Lower bounds from smaller clusters, for charges (−1, −3, +2, +2) of masses (2, 2, 1, 1) in a plane

Four point charges move in a continuous plane, with H = Σ pᵢ²/2mᵢ + Σᵢ<ⱼ qᵢqⱼ/rᵢⱼ and ħ = 1. Particles 1 to 4 have charges −1, −3, +2, +2 and masses 2, 2, 1, 1. E is the bottom of the spectrum, at zero total momentum, with identical particles symmetric in space. Labels such as 13 name groups of particles. Bound E by splitting H.

Bounds are rounded outwards (lower ones down, upper ones up). Gaps, and percentages of them, come from the printed numbers.

If H is split into pieces, E is at least the sum of their ground energies. An attraction −g/r with kinetic energy νk²/2, where the momentum k is conjugate to the separation, has the ground energy −2g²/ν. An isolated pair has ν = 1/mᵢ + 1/mⱼ:
attracting pairs | g | ν | energy alone
13, 14 | 2 | 1.5 | −16/3
23, 24 | 6 | 1.5 | −48

Drop the repulsions (12, 34) and divide each particle's kinetic energy equally among its attractions. Rounded down, the pairs get ν₁₃ = ν₁₄ = ν₂₃ = ν₂₄ = 0.75, so E ≥ −2[2 × 4/0.75 + 2 × 36/0.75] ≥ −213.34. Better, particle 1 gives 0.5 to 13 and 0.5 to 14; 2 gives 0.5 to 23 and 0.5 to 24; 3 gives 0.13 to 13 and 0.87 to 23; 4 gives 0.13 to 14 and 0.87 to 24. Then ν₁₃ = ν₁₄ = 0.38; ν₂₃ = ν₂₄ = 1.12, and E ≥ −2[2 × 4/0.38 + 2 × 36/1.12] ≥ −170.68.

At zero total momentum p₁ can be eliminated, and any combination Σcₙpₙ with cⱼ − cᵢ = 1 (and c₁ = 0) is conjugate to the separation of i and j. A semidefinite program picks
k₁₃ = 0.691p₂ + p₃ + 0.608p₄, ν₁₃ = 0.659
k₁₄ = 0.691p₂ + 0.608p₃ + p₄, ν₁₄ = 0.659
k₂₃ = −0.366p₂ + 0.634p₃ − 0.172p₄, ν₂₃ = 1.379
k₂₄ = −0.366p₂ − 0.172p₃ + 0.634p₄, ν₂₄ = 1.379
To three decimals, Σνk² is 0.999p₂² + 1.498p₃² + 1.498p₄² + 0.998p₂·p₃ + 0.998p₂·p₄ + 1.001p₃·p₄, and twice the kinetic energy is p₂² + 1.5p₃² + 1.5p₄² + p₂·p₃ + p₂·p₄ + p₃·p₄. Unrounded, the latter minus the former is positive semidefinite. So E ≥ −2[2 × 4/0.659 + 2 × 36/1.379] ≥ −128.71.

A triple can also keep part of a repulsion. Each takes a positive part of the kinetic form, which fixes its three ν (rounded here, with their shares of the isolated values; the rest of each is spent in triples that lack that pair). Its energy is at least inf (hφ)/φ for its Hamiltonian h and any φ > 0 (Barta). Here log φ is a polynomial of 255 terms in compactified distances, and Bernstein expansions verify the infimum. With optimized shares:
234: potential −4.68/r₂₃ − 4.68/r₂₄ + 4/r₃₄, with ν₂₃ = 1.111 (74%), ν₂₄ = 1.111 (74%), ν₃₄ = 1.184 (59%). Its pair 23 alone would have −39.43, and the triple is above −48.152.
123 (and likewise 124): potential −2/r₁₃ − 1.32/r₂₃ + 1.5/r₁₂, with ν₁₃ = 0.9379 (63%), ν₂₃ = 0.3866 (26%), ν₁₂ = 0.2672 (27%). Its pair 23 alone would have −9.014, and the triple is above −11.362.
No attraction goes to 134. So E ≥ −48.152 − 2 × 11.362 ≥ −70.88.

From above, 200 correlated Gaussians give E ≤ −67.32, in ball arithmetic. Relative to that energy:
pieces | E ≥ | gap | seconds
pairs, equal shares | −213.34 | 217% | –
pairs, tuned shares | −170.68 | 154% | –
pairs, mixed momenta | −128.71 | 91% | 0.01
triples | −70.88 | 5.3% | 100
Thus −70.88 ≤ E ≤ −67.32, from the row for triples. Triples close 94% of the gap that pairs leave.

The rest is uncertified. The triples' own trial energies add up to −70.09, so up to about 22% of their gap comes from bounding them, and the rest from the splitting. With the repulsions dropped, the best triples would give about −125. In the Gaussian state the repulsion is 11.1 (12) and 25.8 (34), or 60% of the pairs' gap of 61.39. Each triple's mean in that state exceeds its bound. The last column is the loss, relative to |E|, of the best splitting without that triple and its copies.
triple | mean | excess, over all copies | loss without it
234 | −46.987 | 1.165 | 44%
123 (×2) | −10.168 | 2.388 | 28%

The relaxations' optimal ⟨1/r⟩, beside the Gaussian state's:
pairs | coupling | pairs' optimum | triples' optimum | Gaussians
12 | +3 | dropped | 4.0 | 3.69
13, 14 | −2 | 12.1 | 5.9 | 4.28
23, 24 | −6 | 17.4 | 13 | 12.9
34 | +4 | dropped | 5.8 | 6.44